Ising model on the Shastry–Sutherland lattice, with J₁, J₂, J₅ and J₆

The infinite Shastry–Sutherland lattice has sites (1,−2), (−2,−1), (2,1), (−1,2), repeated with periods (6,0) and (0,6), with metric R² = x² + y². Each site has a spin σ = ±1, and H = Σ J σᵢσⱼ, counting each pair once, with couplings labelled by symmetry class.

class | R² | example | pairs per site
1 | 8 | (4,−1) to (2,1) | 1/2
2 | 10 | (2,1) to (−1,2) | 2
5 | 34 | (1,−2) to (−4,1) | 2
6 | 36 | (−4,1) to (2,1) | 2

Bound the ground-state energy per site, E₀, for (J₁, J₂, J₅, J₆) = (4, −3, 2, −1), (3, 1, −3, 1), (−4, −2, 1, 1), (5, 1, 1, −1), (3, −1, −1, −1) and (3, 2, −1, 1).

With spatial averages C = ⟨σᵢσⱼ⟩, the energy per site is E = (1/2)J₁C₁ + 2J₂C₂ + 2J₅C₅ + 2J₆C₆. An inequality that holds in every state of a small cluster can be averaged over all the cluster's symmetry images. That makes it a linear constraint on these moments in any configuration, periodic or not. Below, a, b, c, … are the values on a cluster's sites, in order, and brackets give the classes of their pairs. Each step adds a constraint that the last optimum violates, and minimizes E again. The steps were picked from a wider search, with the final certificate known.

For (4, −3, 2, −1), E = 2C₁ − 6C₂ + 4C₅ − 2C₆. Term by term, E ≥ −14 at the moments (C₁, C₂, C₅, C₆) = (−1, 1, −1, 1).
On the triangle a (−4,1), b (2,1), c (1,4) [bc in class 2; ac in 5; ab in 6], ⟨(a−b+c)²⟩ = 3 − 2C₂ + 2C₅ − 2C₆ ≥ 1, as the sum is odd, so L₁ = 1 − C₂ + C₅ − C₆ ≥ 0. It was −2 at the last optimum; now linear programming gives E ≥ −10 at (−1, 1, −1, −1).
On the triangle a (2,1), b (−1,2), c (1,4) [bc in 1; ab, ac in 2], (b+c−a)² ≥ 1 gives L₂ = 1 + C₁ − 2C₂ ≥ 0. It was −2; now E ≥ −6 at (−1, 0, −1, 0).
On (4,−1), (−1,2), (1,4) [bc in 1; ab, ac in 5], (a+b+c)² ≥ 1 gives L₃ = 1 + C₁ + 2C₅ ≥ 0. It was −2, but (1, 1, −1, −1) still reaches −6.
On (4,−1), (2,1), (−1,2) [ab in 1; bc in 2; ac in 5], (a−b+c)² ≥ 1 gives L₄ = 1 − C₁ − C₂ + C₅ ≥ 0. It was −2; now E ≥ −5 at (0, 1/2, −1/2, 0).
The certificate is E + 5 = 2L₁ + (7/4)L₂ + (3/4)L₃ + (1/2)L₄, in which no term is negative. From above, a search of periodic cells suggests σ = −1 only where y ≡ 1, 2, 4, 5 mod 12 (8-site cell). Per cell 2 of 4, 4 of 16, 12 of 16 and 8 of 16 pairs are antiparallel, which matches the optimum, so E₀ = −5.
Relative to the ordering energy (a uniformly random configuration’s energy minus this one’s), 5, the gap went 180%, 100%, 20%, 20%, 0, and dropping one constraint reopens it to 40% (L₁), 60% (L₂), 20% (L₃) or 20% (L₄). For general couplings the multipliers are −2J₆ on L₁, (J₁ − 6J₂ − 2J₅ + 4J₆)/8 on L₂, (J₁ + 2J₂ + 6J₅ + 4J₆)/8 on L₃ and (2J₅ + 4J₆ − J₁ − 2J₂)/4 on L₄. Varying J₅ alone, the proof holds for 1 ≤ J₅ ≤ 9. Below 1 the structure is beaten by σ = +1 everywhere, with moments (1, 1, 1, 1). Above 9 it is beaten by σ = −1 only where x ≡ 0 mod 2 (4-site cell), with moments (1, −1, −1, 1).

For (3, 1, −3, 1), E = (3/2)C₁ + 2C₂ − 6C₅ + 2C₆. With L₁ to L₄, E ≥ −23/2 at (−1, −1, 1, −1).
On (1,−2), (−4,1), (1,4) [ab, bc in 5; ac in 6], (a−b+c)² ≥ 1 gives L₅ = 1 − 2C₅ + C₆ ≥ 0. It was −2; now E ≥ −15/2 at (−1, −1, 1, 1).
On the sites of L₃, (b+c−a)² ≥ 1 gives L₆ = 1 + C₁ − 2C₅ ≥ 0. It was −2; now E ≥ −11/2 at (−1, −1, 0, −1).
On (1,−2), (2,1), (1,4) [ab, bc in 2; ac in 6], (a+b+c)² ≥ 1 gives L₇ = 1 + 2C₂ + C₆ ≥ 0. It was −2; now E ≥ −9/2 at (1, −1, 1, 1).
On the sites of L₄, (b+c−a)² ≥ 1 gives L₈ = 1 − C₁ + C₂ − C₅ ≥ 0. It was −2; now E ≥ −4 at (0, −1/2, 1/2, 0).
The certificate is E + 4 = (9/8)L₅ + (7/4)L₆ + (7/8)L₇ + (1/4)L₈. Take σ = −1 only where y ≡ 1, 5, 8, 10 mod 12 (8-site cell). Per cell 2 of 4, 12 of 16, 4 of 16 and 8 of 16 pairs are antiparallel, which matches the optimum, so E₀ = −4.
Relative to the ordering energy, 4, the gap went 188%, 88%, 38%, 13%, 0, and dropping one constraint reopens it to 38% (L₅), 88% (L₆), 38% (L₇) or 13% (L₈). The simpler choice of σ = +1 everywhere has moments (1, 1, 1, 1), so the certificate's nonzero term is L₇ = 4, and it lies (7/8)·4 = 7/2 above the lower bound.

For (−4, −2, 1, 1), E = −2C₁ − 4C₂ + 2C₅ + 2C₆. With L₁ to L₈, E ≥ −16/3 at (1/3, 2/3, 0, −1).
On the sites of L₇, (a−b+c)² ≥ 1 gives L₉ = 1 − 2C₂ + C₆ ≥ 0. It was −4/3; now E ≥ −4 at (1, 0, 0, −1).
The certificate is E + 4 = 2L₄ + L₉ + (1 + C₆). Take σ = −1 only where x − y ≡ 1 mod 4 (8-site cell). Per cell 0 of 4, 8 of 16, 8 of 16 and 16 of 16 pairs are antiparallel, which matches the optimum, so E₀ = −4.
Relative to the ordering energy, 4, the gap went 33%, 0, and dropping one constraint reopens it to 50% (L₄) or 33% (L₉). For general couplings the multipliers are −J₁/2 on L₄, (−J₁ − 4J₅)/4 on L₅, (J₁ − 4J₂)/4 on L₉ and J₂ + J₅ + 2J₆ on (1 + C₆). Varying J₆ alone, the proof holds for J₆ ≥ 1/2. Below 1/2 the structure is beaten by σ = +1 everywhere, with moments (1, 1, 1, 1).

For (5, 1, 1, −1), E = (5/2)C₁ + 2C₂ + 2C₅ − 2C₆. With L₁ to L₉, E ≥ −13/2 at (−1, −1, 0, 1).
On the sites of L₁, (b+c−a)² ≥ 1 gives L₁₀ = 1 + C₂ − C₅ − C₆ ≥ 0. It was −1; now E ≥ −9/2 at (−1, −2/3, 0, 1/3).
The certificate is E + 9/2 = 2L₃ + 2L₁₀ + (1/2)(1 + C₁). Take σ = −1 only where y ≡ 2 mod 3 (4-site cell). Per cell 2 of 2, 4 of 8, 4 of 8 and 0 of 8 pairs are antiparallel, and the moments are (−1, 0, 0, 1), so E₀ = −9/2.
Relative to the ordering energy, 9/2, the gap went 44%, 0, and dropping one constraint reopens it to 89% (L₃) or 44% (L₁₀).

For (3, −1, −1, −1), E = (3/2)C₁ − 2C₂ − 2C₅ − 2C₆. With L₁ to L₁₀, E ≥ −9/2 at (1, 1, 1, 1).
The certificate is E + 9/2 = L₂ + (1/2)L₆ + (1 − C₅) + 2(1 − C₆). Take σ = +1 everywhere. Per cell 0 of 2, 0 of 8, 0 of 8 and 0 of 8 pairs are antiparallel, which matches the optimum, so E₀ = −9/2.
As C₂ = 1 − (1/2)L₂ + (1/2)L₆ − (1 − C₅), and C₂ ≤ 1 always, any configuration within ε of E₀ has 1 − ε ≤ C₂ ≤ 1.

For (3, 2, −1, 1), E = (3/2)C₁ + 4C₂ − 2C₅ + 2C₆. With L₁ to L₁₀, E ≥ −7/2 at (−1, −2/3, 0, 1/3).
The certificate is E + 7/2 = L₆ + 2L₇ + (1/2)(1 + C₁). Take σ = −1 only where 3x + y ≡ 1, 11 mod 12 (8-site cell). Per cell 4 of 4, 8 of 16, 8 of 16 and 16 of 16 pairs are antiparallel, and the moments are (−1, 0, 0, −1), so E₀ = −7/2.
Relative to the ordering energy, 7/2, dropping one constraint reopens the gap to 29% (L₆) or 114% (L₇). The simpler choice of σ = −1 only where y ≡ 2 mod 3 (4-site cell) has moments (−1, 0, 0, 1), so the certificate's nonzero term is L₇ = 2, and it lies 2·2 = 4 above the lower bound.

The searches whose results were kept took under 0.01 s, with candidate clusters and inequalities already listed.